Critical couplings of the tail (r² − 1)²/r¹⁰ outside a hard core, from Birman–Schwinger traces

In the continuum in three dimensions, H = −∇² − g v(r) (ħ = 1, mass ½), with v(r) = (r² − 1)²/r¹⁰ outside a hard core at r = 1, where the wavefunction vanishes. Bound states with ℓ = 3 appear at couplings g₁ < g₂ < …. Bound the first two from the sums Tₙ = Σⱼ gⱼ⁻ⁿ, then repeat for ℓ = 4 and for ℓ = 5.

Bounds are rounded outwards (lower ones down, upper ones up). Percentages come from the printed numbers.

At zero energy the decaying radial function is f/r⁴, with f″ − 6f′/r = −g v f and f(∞) = 1. It fits the core when the Jost function D(g) = f(1) vanishes. In f = Σ(−g)ⁿfₙ, with f₀ = 1, the step from v fₙ to fₙ₊₁ turns r^(−p) into r^(2−p)/((p − 2)(p + 5)). With D = Σ(−g)ⁿdₙ:

v f₀ = 1/r⁶ − 2/r⁸ + 1/r¹⁰
f₁ = 1/(44r⁴) − 1/(39r⁶) + 1/(120r⁸)
d₁ = 1/44 − 1/39 + 1/120 = 31/5720 ≈ 0.005419580
v f₁ = 1/(44r¹⁰) − 61/(858r¹²) + 471/(5720r¹⁴) − 11/(260r¹⁶) + 1/(120r¹⁸)
f₂ = 1/(5280r⁸) − 61/(145860r¹⁰) + 157/(434720r¹²) − 11/(76440r¹⁴) + 1/(44160r¹⁶)
d₂ = 1/5280 − 61/145860 + 157/434720 − 11/76440 + 1/44160 ≈ 0.00001107792
d₃ ≈ 1.207263×10⁻⁸, d₄ ≈ 8.205347×10⁻¹², d₅ ≈ 3.814257×10⁻¹⁵, d₆ ≈ 1.289523×10⁻¹⁸

Decimals are shown rounded, and later steps use unrounded values. D is the determinant Π(1 − g/gⱼ) of a positive kernel, so T₁ = d₁, T₂ = d₁T₁ − 2d₂, and so on by Newton's identities:

T₂ = 961/32718400 − 369063/16657600960 ≈ 7.216020×10⁻⁶
T₃ ≈ 3.9107803×10⁻⁸ − 6.0037655×10⁻⁸ + 3.6217890×10⁻⁸ ≈ 1.528804×10⁻⁸
T₄ ≈ 8.2854751×10⁻¹¹ − 7.9938466×10⁻¹¹ + 6.5428589×10⁻¹¹ − 3.2821387×10⁻¹¹ ≈ 3.552349×10⁻¹¹
T₅ ≈ 8.488089×10⁻¹⁴, T₆ ≈ 2.047840×10⁻¹⁶

Positivity means Tₙ^(−1/n) < g₁ < Tₙ₋₁/Tₙ. By Bonferroni's inequalities, the first zero of D cut off at order n is a lower bound for odd n and an upper one for even n. A validated node count gives 412.134 < g₁ < 412.135, and brackets give each printed bound's relative error, from the middle of that interval.

n | Tₙ^(−1/n) | Tₙ₋₁/Tₙ | zero at order n
1 | 184 (55%) | none | 184 (55%)
2 | 372 (9.7%) | 752 (82%) | none
3 | 402.9 (2.2%) | 473 (15%) | 322 (22%)
4 | 409.6 (0.61%) | 431 (4.6%) | none
5 | 411.37 (0.19%) | 418.6 (1.6%) | 404.0 (2.0%)
6 | 411.89 (0.059%) | 414.5 (0.57%) | 413.2 (0.26%)

Four traces also define a 2×2 Ritz problem, (T₁ − gT₂)(T₃ − gT₄) = (T₂ − gT₃)², or g² − 3635.058g + 1361265 = 0. Its roots G₁ ≈ 423.92 and G₂ ≈ 3211.1 give g₁ ≤ 424, 1.6 times closer than T₃/T₄, and g₂ ≤ 3212. Taking G₂⁻⁴ ≈ 9.41×10⁻¹⁵ out of T₄ raises that trace's bound from 409.610 to g₁ ≥ 409.637, which removes 1.1% of its error. Taking G₁⁻² ≈ 5.5646×10⁻⁶ out of T₂ gives g₂ ≥ 778, which is 27% below the node count's g₂ ≈ 1060.4.

For ℓ = 4, the divisor is (p − 2)(p + 7):
v f₀ = 1/r⁶ − 2/r⁸ + 1/r¹⁰
f₁ = 1/(52r⁴) − 1/(45r⁶) + 1/(136r⁸)
d₁ = 1/52 − 1/45 + 1/136 = 347/79560 ≈ 0.004361488
v f₁ = 1/(52r¹⁰) − 71/(1170r¹²) + 5651/(79560r¹⁴) − 113/(3060r¹⁶) + 1/(136r¹⁸)
f₂ = 1/(7072r⁸) − 71/(222300r¹⁰) + 5651/(20049120r¹²) − 113/(985320r¹⁴) + 1/(54400r¹⁶)
d₂ = 1/7072 − 71/222300 + 5651/20049120 − 113/985320 + 1/54400 ≈ 7.571057×10⁻⁶
d₃ ≈ 7.248325×10⁻⁹, d₄ ≈ 4.428254×10⁻¹²
T₂ = 120409/6329793600 − 1326671/87614654400 ≈ 3.880466×10⁻⁶
T₃ ≈ 1.69246073×10⁻⁸ − 3.30210735×10⁻⁸ + 2.17449749×10⁻⁸ ≈ 5.648509×10⁻⁹
T₄ ≈ 2.4635904×10⁻¹¹ − 2.9379229×10⁻¹¹ + 3.1613484×10⁻¹¹ − 1.7713015×10⁻¹¹ ≈ 9.157144×10⁻¹²
Then g² − 4966.444g + 2639746 = 0, so 574.9 ≤ g₁ ≤ 606 and, from T₃, 957 ≤ g₂ ≤ 4362.

For ℓ = 5, the divisor is (p − 2)(p + 9):
v f₀ = 1/r⁶ − 2/r⁸ + 1/r¹⁰
f₁ = 1/(60r⁴) − 1/(51r⁶) + 1/(152r⁸)
d₁ = 1/60 − 1/51 + 1/152 = 47/12920 ≈ 0.003637771
v f₁ = 1/(60r¹⁰) − 9/(170r¹²) + 807/(12920r¹⁴) − 127/(3876r¹⁶) + 1/(152r¹⁸)
f₂ = 1/(9120r⁸) − 3/(11900r¹⁰) + 269/(1188640r¹²) − 127/(1356600r¹⁴) + 1/(65664r¹⁶)
d₂ = 1/9120 − 3/11900 + 269/1188640 − 127/1356600 + 1/65664 = 3511/641865600 ≈ 5.469992×10⁻⁶
d₃ ≈ 4.655603×10⁻⁹, d₄ ≈ 2.576196×10⁻¹²
T₂ = 2209/166926400 − 3511/320932800 = 29717/12957661800 ≈ 2.293392×10⁻⁶
T₃ ≈ 8.342835×10⁻⁹ − 1.9898579×10⁻⁸ + 1.3966810×10⁻⁸ ≈ 2.411066×10⁻⁹
T₄ ≈ 8.77090424×10⁻¹² − 1.254483786×10⁻¹¹ + 1.693601802×10⁻¹¹ − 1.030478288×10⁻¹¹ ≈ 2.857302×10⁻¹²
Then g² − 6576.787g + 4747022 = 0, so 769 ≤ g₁ ≤ 826 and, from T₃, 1164 ≤ g₂ ≤ 5752.

In these two cases node counts give g₁ ≈ 580.87 and 781.34, and g₂ ≈ 1315.5 and 1602.4, so g₂/g₁ goes from 2.57 to 2.26 and 2.05. Bargmann's 1/T₁ now falls short of g₁ by 61% and 65%, and T₂^(−1/2) by 13% and 15%. These intervals don't order the second ℓ = 3 level and the first ℓ = 5 level, which the node count puts at g ≈ 1060.4 and 781.34.